A bulk donor with Rashba coupling, in a Zeeman field

In effective atomic units, H = ½p² + 1.5(σ_xp_y − σ_yp_x) − ½σ_z − 1/r, with Pauli matrices σ. Enclose E, the lowest level with J_z = L_z + σ_z/2 = 1/2 and odd parity in z, in the 3D continuum.

Bounds, including intermediate ones, are rounded outwards (lower ones down, upper ones up). Gaps and percentages come from the printed numbers.

Without the attraction, H₀ has the lowest band ½p² − √((1.5p_y)² + (1.5p_x)² + 0.5²). At its minimum the spin makes an angle with the field whose cosine is 2/9, and the energy is E₀ = −1.5²/2 − 0.5²/4.5 = −85/72.

Absorbing the coupling into a matrix gauge field costs at most (2.25 + 2.25)/2, so the diamagnetic inequality in z > 0 gives E ≥ −0.125 − 2.25 − 0.5 = −2.875. Giving 0.125p² to the attraction puts its lowest level in this sector, n = 2, at −0.125/0.25. Then the band of H₀ − 0.125p² starts at −1.5²/1.5 − 0.75·0.5²/4.5 = −37/24. Together, E ≥ −2.0417. From above, the trial function r e^(−λr) with nℓ, m, spin = 2p, 0, ↑ has ⟨H⟩ = 0.5λ² − 0.5λ − 0.5, and λ = 0.5 gives E ≤ −0.625.

To prove E ≥ ε, show that H − ε has no negative eigenvalue. For a share t of the kinetic energy, write H − ε = [t(p² + λ²)/2 − 1/r] + W. The bracket is diagonal in the Sturmians, which are Coulomb functions with the common exponent λ and ⟨1/r⟩ = 1. Its entries are tλn − 1, with n = radial nodes + ℓ + 1, so only the first few are negative. If W ≥ 0, then W ≥ WP(PWP)⁻¹PW for any projector P (Aronszajn), and with P on a few Sturmians that leaves a finite matrix. For one function φ, with w = ⟨s, Wφ⟩ on each Sturmian s, the determinant changes sign, so that one negative eigenvalue is lifted, if ⟨φ, Wφ⟩ + Σw²/(tλn − 1) < 0. Sturmians left out of a table have w = 0.

Take t = 0.2, λ = 2 and ε = −1.86. Then the band of H₀ − 0.1p² starts at −1.5²/1.6 − 0.8·0.5²/4.5 ≥ −1.45070. That is at least ε + tλ²/2 = −1.46, so W ≥ 0. For the single Sturmian φ with nℓ, m, spin = 2p, 0, ↑,
  Wφ = [3.2/r − 0.14 + 1.5(σ_xp_y − σ_yp_x) − ½σ_z]φ.
The table has each operator's element between s and φ at λ = 1. By scaling, w is their sum with the weights −0.14/2 = −0.07, 1.5 and −0.5/2 = −0.25, plus 3.2 for s = φ.
s (nℓ, m, spin) | overlap | σ_xp_y − σ_yp_x | σ_z | w | tλn − 1 | w²/(tλn − 1)
2p, 0, ↑ | 2 | 0 | 2 | 2.560 | −0.2 | −32.77
3p, 0, ↑ | −1 | 0 | −1 | 0.3200 | 0.2 | 0.5120
3d, 1, ↓ | 0 | −√2 | 0 | −2.121 | 0.2 | 22.49
The last column and ⟨φ, Wφ⟩ = 2.560 add up to −7.2 < 0. That lifts the bracket's only negative entry, so E ≥ −1.86.

Now P takes all Sturmians with n ≤ N. The upper bound is Rayleigh–Ritz's in the same shells, with its own λ, and both are checked in interval arithmetic.
N | functions | λ | t | lower | upper | gap/binding | seconds, given λ
2 | 1 | 1.9 | 0.21 | −1.85 | −0.62 | 5.8 | 0.009
3 | 3 | 1.8 | 0.17 | −1.68 | −0.99 | 3.2 | 0.009
4 | 6 | 1.8 | 0.142 | −1.59 | −1.15 | 2.1 | 0.01
6 | 15 | 1.8 | 0.11 | −1.492 | −1.321 | 0.80 | 0.01
8 | 28 | 1.8 | 0.09 | −1.434 | −1.371 | 0.29 | 0.01
11 | 55 | 1.5 | 0.095 | −1.4015 | −1.3902 | 0.053 | 0.01
15 | 105 | 1.5 | 0.092 | −1.39491 | −1.39408 | 0.0039 | 0.02
21 | 210 | 1.5 | 0.092 | −1.3944404 | −1.3944287 | 5.5e-5 | 0.05
29 | 406 | 1.5 | 0.092 | −1.394434332 | −1.394434302 | 1.4e-7 | 0.2
The binding energy obeys 0.213878746 ≤ E₀ − E ≤ 0.213878777, and relative gaps use its lower end. The earlier lower bounds fall short of the best upper one by 692% (diamagnetic inequality), 303% (shared kinetic energy) and 218% (one-function projection).

Perturbation theory from −1/8 adds −0.5 at first order, and −2.25 (ℓ = 2) at second order. Its total, −2.88, is below the best lower bound by 695% of the binding energy.

Keeping only the lowest angular momenta, at N = 21 and the same λ, with t searched afresh:
max ℓ | its weight in ψ at N = 29 (uncertified) | lower | upper
1 | 0.1800 | −1.86 | −0.62
2 | 0.1661 | −1.68 | −1.01
3 | 0.2398 | −1.60 | −1.17
4 | 0.1279 | −1.53 | −1.28
5 | 0.1295 | −1.488 | −1.332

The best Ritz function's moments (uncertified), with the first trial's in brackets, are ⟨1/r⟩ ≈ 0.408 (0.250), ⟨r⟩ ≈ 3.15 (5.00), ⟨σ_xp_y − σ_yp_x⟩ ≈ −1.43 (0) and ⟨σ_z⟩ ≈ 0.242 (1.00).

Other levels, bounded the same way:
sector | level | lower | upper | level − E ≥ | ≤
J_z = 1/2, even in z | 1 | −2.08960 | −2.08959 | −0.69517 | −0.69515
J_z = −1/2, even in z | 1 | −1.94915 | −1.94914 | −0.55472 | −0.55470
J_z = 3/2, even in z | 1 | −1.64403 | −1.64402 | −0.24960 | −0.24958

The sector's lowest level of H + gσ_z is concave in g, and its slope is the mean ⟨σ_z⟩. So the chords between lower bounds at ±g and E ≤ −1.394434302 enclose that mean.
g | lower at g | lower at −g | mean ≥ | ≤
0.1 | −1.372536945 | −1.421004220 | 0.218 | 0.266
0.01 | −1.392034587 | −1.396880803 | 0.2399 | 0.2447
0.002 | −1.393950645 | −1.394919888 | 0.24182 | 0.24280